Lower bounds from spin-reflection positivity for a complete bipartite graph of 2 and 4 sites in the attractive Hubbard model

The six sites have one orbital each, and the eight bonds are 2–3, 1–3, 1–4, 1–5, 1–6, 2–4, 2–5 and 2–6. The Hamiltonian is H = −t Σ hᵢⱼ + U Σ nᵢ↑nᵢ↓, where hᵢⱼ = Σσ (c†ᵢσ cⱼσ + h.c.) hops along a bond. Here t = 1 and U = −1, so energies are in units of t.

E(N) is the lowest energy of this finite lattice model with N electrons. We certify E(6) and its even neighbours.

Bounds are rounded outwards (lower ones down, upper ones up), unless marked ≈. Differences and percentages come from the printed numbers.

Every multiplet of 6 electrons has a state with three of each spin. Its amplitudes form a 20×20 matrix W, indexed by the up and down occupations a and b. H acts as L(W) = TW + WT + D∘W, where T is the one-body operator for three spinless fermions, ∘ multiplies entries and D(a, b) = −a·b. So D is minus a Gram matrix.

Replacing a Hermitian W by |W| can't raise that term and changes no other, so some lowest state has W₀ ⪰ 0 (Lieb). If W ≻ 0 and L(W) ⪰ eW, then E(6) tr(W₀W) = tr(W₀L(W)) ≥ e tr(W₀W). This matrix form of Barta's bound needs only 20×20 factorizations for 400 amplitudes. The one-electron levels are ±2.828 and 0 (four times). W = 1 has L(W) = 2T − 3, so the lowest three give e ≈ 2×(−2.828) − 3 = −8.656. The best determinant found gives −7.72355 and a converged Lanczos vector −7.90899. Errors below are measured from the latter, as shares of the correlation energy between the two, 0.18544.

The matrix exp(−βT) is a number-projected BCS state, and multiplying its entries by exp(−gD), a Gutzwiller factor, keeps it positive. With tr W² = 1 and δ = 10⁻⁷ added to the diagonal, the largest e and the Rayleigh quotient bracket E(6) (a dash is below −100):

β | g = 0 | g = 0.05 | g = 0.1 | g = 0.2 | g = 0.3
0.3 | [−8.15, −6.99] | [−8.17, −6.8] | [−8.18, −6.7] | [−8.22, −6.5] | [−8.25, −6.3]
0.5 | [−8.05, −7.70] | [−8.04, −7.64] | [−8.05, −7.57] | [−8.09, −7.41] | [−8.12, −7.22]
0.7 | [−11.3, −7.875] | [−8.06, −7.856] | [−7.984, −7.824] | [−8.02, −7.72] | [−8.06, −7.59]
1.5 | [–, −7.860] | [−17.1, −7.889] | [−9.9, −7.9046] | [−7.938, −7.897] | [−8.004, −7.839]
3 | [–, −7.844] | [−23, −7.878] | [−12.5, −7.8990] | [−7.930, −7.9017] | [−7.999, −7.854]
10 | [–, −7.844] | [−23, −7.878] | [−12.6, −7.898] | [−7.930, −7.9018] | [−7.999, −7.854]

The best lower bound here, at β = 10 and g = 0.2, errs by 11%, and the best upper bound, at β = 1.5 and g = 0.1, by 2.4%. The latter state's own lower bound is worse than that of W = 1. Lanczos vectors grown from W = 1 needn't be positive, so δ is tuned for their lower bounds.

steps | least eigenvalue of W | δ | E(6) ≥ | error | E(6) ≤ | error
4 | 0.009 | 0.003 | −7.9146 | 3.0% | −7.90888 | 0.059%

After 5 Lanczos steps, W's eigenvalues begin 0.406, 0.406, 0.406, 0.406 and 0.406. With δ = 10⁻⁷ it proves −7.90900 ≤ E(6) ≤ −7.90899, in <0.01 s. Other sectors go the same way.

N | size of W | free electrons | E(N) ≥ | E(N) ≤ | E(N) − E(N − 2)
2 | 6 | −5.656 | −5.8706 | −5.8705 | –
4 | 15 | −5.656 | −6.9090 | −6.9089 | [−1.0385, −1.0383]
6 | 20 | −5.656 | −7.9090 | −7.9089 | [−1.0001, −0.9999]
8 | 15 | −5.656 | −8.9090 | −8.9089 | [−1.0001, −0.9999]
10 | 6 | −5.656 | −9.8706 | −9.8705 | [−0.9617, −0.9615]

So at N = 6 the next pair costs −0.0002 to 0.0002 more than the last, against 0.000 for free electrons.